A ground-state bootstrap for the self-dual ANNNI chain

Each site n ∈ ℤ has a spin ½, with Pauli matrices Xₙ, Yₙ, Zₙ, and

H = Σₙ [−XₙXₙ₊₁ − Zₙ − 0.5 (ZₙZₙ₊₁ + XₙXₙ₊₂)].

Without a trial state, bound ⟨ZₙZₙ₊₂⟩ and the energy per site, e, in every translation-invariant ground state.

Bounds are rounded outwards (lower ones down, upper ones up). Widths and percentages come from the printed bounds.

A ground state is stationary and no local operator A can lower its energy, so ⟨[H, A]⟩ = 0 and ⟨A†[H, A]⟩ ≥ 0. Here

[H, Xₙ] = 2i(−Yₙ − 0.5Zₙ₋₁Yₙ − 0.5YₙZₙ₊₁),
[H, Yₙ] = 2i(Xₙ − Xₙ₋₁Zₙ + 0.5Zₙ₋₁Xₙ + 0.5XₙZₙ₊₁ − ZₙXₙ₊₁ − 0.5Xₙ₋₂Zₙ − 0.5ZₙXₙ₊₂),
[H, Zₙ] = 2i(Xₙ₋₁Yₙ + YₙXₙ₊₁ + 0.5Xₙ₋₂Yₙ + 0.5YₙXₙ₊₂).

A semidefinite program over locally translation-invariant density matrices on four spins gives only ⟨ZₙZₙ₊₂⟩ ≥ −1. Each line adds one equation, or the real part of one inequality, rescaled and with its strings translated to the origin. It was picked for its gain and brevity, from up to 12 violated ones tried at that step. Its value at the previous optimum and the program's new bound follow. Any last steps that gained almost nothing are left out.
- A = 2X₂ + 2iY₂ − X₁Z₂: ⟨3Z₁ + 10X₁X₂ + 4Y₁Y₂ + 9Z₁Z₂ + X₁X₃ − 2X₁X₄ + 2X₁X₂Z₃ + 2X₁Z₂X₃ + Z₁Y₂Y₃ + X₁Z₂X₄⟩ ≥ 12 (was 0.00), and now ⟨ZₙZₙ₊₂⟩ ≥ 0.053.
- A = Z₂ + 2X₁X₂ + iY₁X₂: ⟨6Z₁ + 2X₁X₂ + 2Y₁Y₂ + 3Z₁Z₂ + 2X₁X₃ − 2X₁X₂Z₃ − 2X₁Z₂X₃ + Z₁Y₂Y₃ − 2Z₁Z₂Z₃ − X₁Z₂X₄⟩ ≥ 4 (was 3.29), and now ⟨ZₙZₙ₊₂⟩ ≥ 0.062.

Starting afresh from ⟨ZₙZₙ₊₂⟩ ≤ 1:
- A = 2Z₁ + iX₁Y₂ − 2iY₁X₂: ⟨2Z₁ + 14X₁X₂ + 4Y₁Y₂ + 9Z₁Z₂ + X₁X₃ − 4Z₁Z₃ − 4X₁X₄⟩ ≥ 8 (was −4.00), and now ⟨ZₙZₙ₊₂⟩ ≤ 0.990.
- A = X₁Y₂: ⟨2Z₁ − 2X₁X₂ + 2Y₁Y₂ + 2X₁Z₂X₃ + Z₁Y₂Y₃ + X₁Z₂X₄⟩ = 0 (was 1.54), and now ⟨ZₙZₙ₊₂⟩ ≤ 0.951.
- A = Z₂ − 2X₁X₂ − 2iX₁Y₂: ⟨14Z₁ + 10X₁X₂ − 2Y₁Y₂ + X₁X₃ − 2X₁X₄ + 2X₁X₂Z₃ + 2X₁Z₂X₃ − Z₁Y₂Y₃ − 4Z₁Z₂Z₃ + X₁Z₂X₄⟩ ≥ 12 (was 7.35), and now ⟨ZₙZₙ₊₂⟩ ≤ 0.871.

Starting afresh from e ≤ 1.001:
- A = 2Y₁X₂ + iY₁Y₂: ⟨8Z₁ + 10X₁X₂ + Z₁Z₂ + 6X₁X₃ − 4X₁X₂Z₃ − 2X₁Z₂X₃ − 2Z₁Z₂Z₃ − 2X₁X₃Z₄⟩ ≥ 4 (was −11.67), and now e ≤ 0.234.
- A = 2X₂ + 2iY₂ − X₁Z₂: ⟨3Z₁ + 10X₁X₂ + 4Y₁Y₂ + 9Z₁Z₂ + X₁X₃ − 2X₁X₄ + 2X₁X₂Z₃ + 2X₁Z₂X₃ + Z₁Y₂Y₃ + X₁Z₂X₄⟩ ≥ 12 (was −6.27), and now e ≤ −1.171.
- A = 2X₁X₂ + iX₁Y₂ + iY₁X₂: ⟨6Z₁ + 2X₁X₂ − Y₁Y₂ − Z₁Z₂ + X₁X₃ + Z₁Z₃ − 2Z₁Z₂Z₃⟩ ≥ 4 (was 2.44), and now e ≤ −1.344.

The state may be averaged over complex conjugation and over the Pauli strings that commute with H, which settles many equations. With the remaining ones that fit the window (for single strings A within it), and the inequalities of all A on k adjacent spins, the bounds are as follows. Widths are those of e, relative to the estimate |e| ≈ 1.81838 from the trial state below.

spins | k | equations | ⟨ZₙZₙ₊₂⟩ | e | width / |e| | time
3 | 1 | 0 | −0.328 to 1 | −2.001 to 0.501 | 138% | 0.07 s
4 | 2 | 2 | 0.166 to 0.849 | −1.915 to −1.558 | 20% | 0.1 s
5 | 3 | 12 | 0.350 to 0.765 | −1.878 to −1.679 | 11% | 0.8 s
6 | 3 | 56 | 0.378 to 0.718 | −1.859 to −1.740 | 6.5% | 8 s

A matrix-product state of bond dimension 32 has ⟨ZₙZₙ₊₂⟩ = 0.4561 and proves e ≤ −1.81838. On six spins:

conditions | ⟨ZₙZₙ₊₂⟩
equations only | −0.711 to 0.718
equations, k = 1 | 0.139 to 0.718
equations, k = 2 | 0.258 to 0.718
equations, k = 3 | 0.378 to 0.718
e ≤ −1.81838 only | 0.210 to 0.736
equations, k = 3, e ≤ −1.81838 | 0.378 to 0.575

The interval from commutators, of width 0.340, is 1.5 times narrower than the one from the trial energy, of width 0.526. On six spins positivity alone gives e ≥ −1.859, and commutators add nothing to these digits. Without a trial state, the best bounds are 0.378 ≤ ⟨ZₙZₙ₊₂⟩ ≤ 0.718 and −1.859 ≤ e ≤ −1.740. They come from the first table's row for six spins. The programs' certificates are not printed.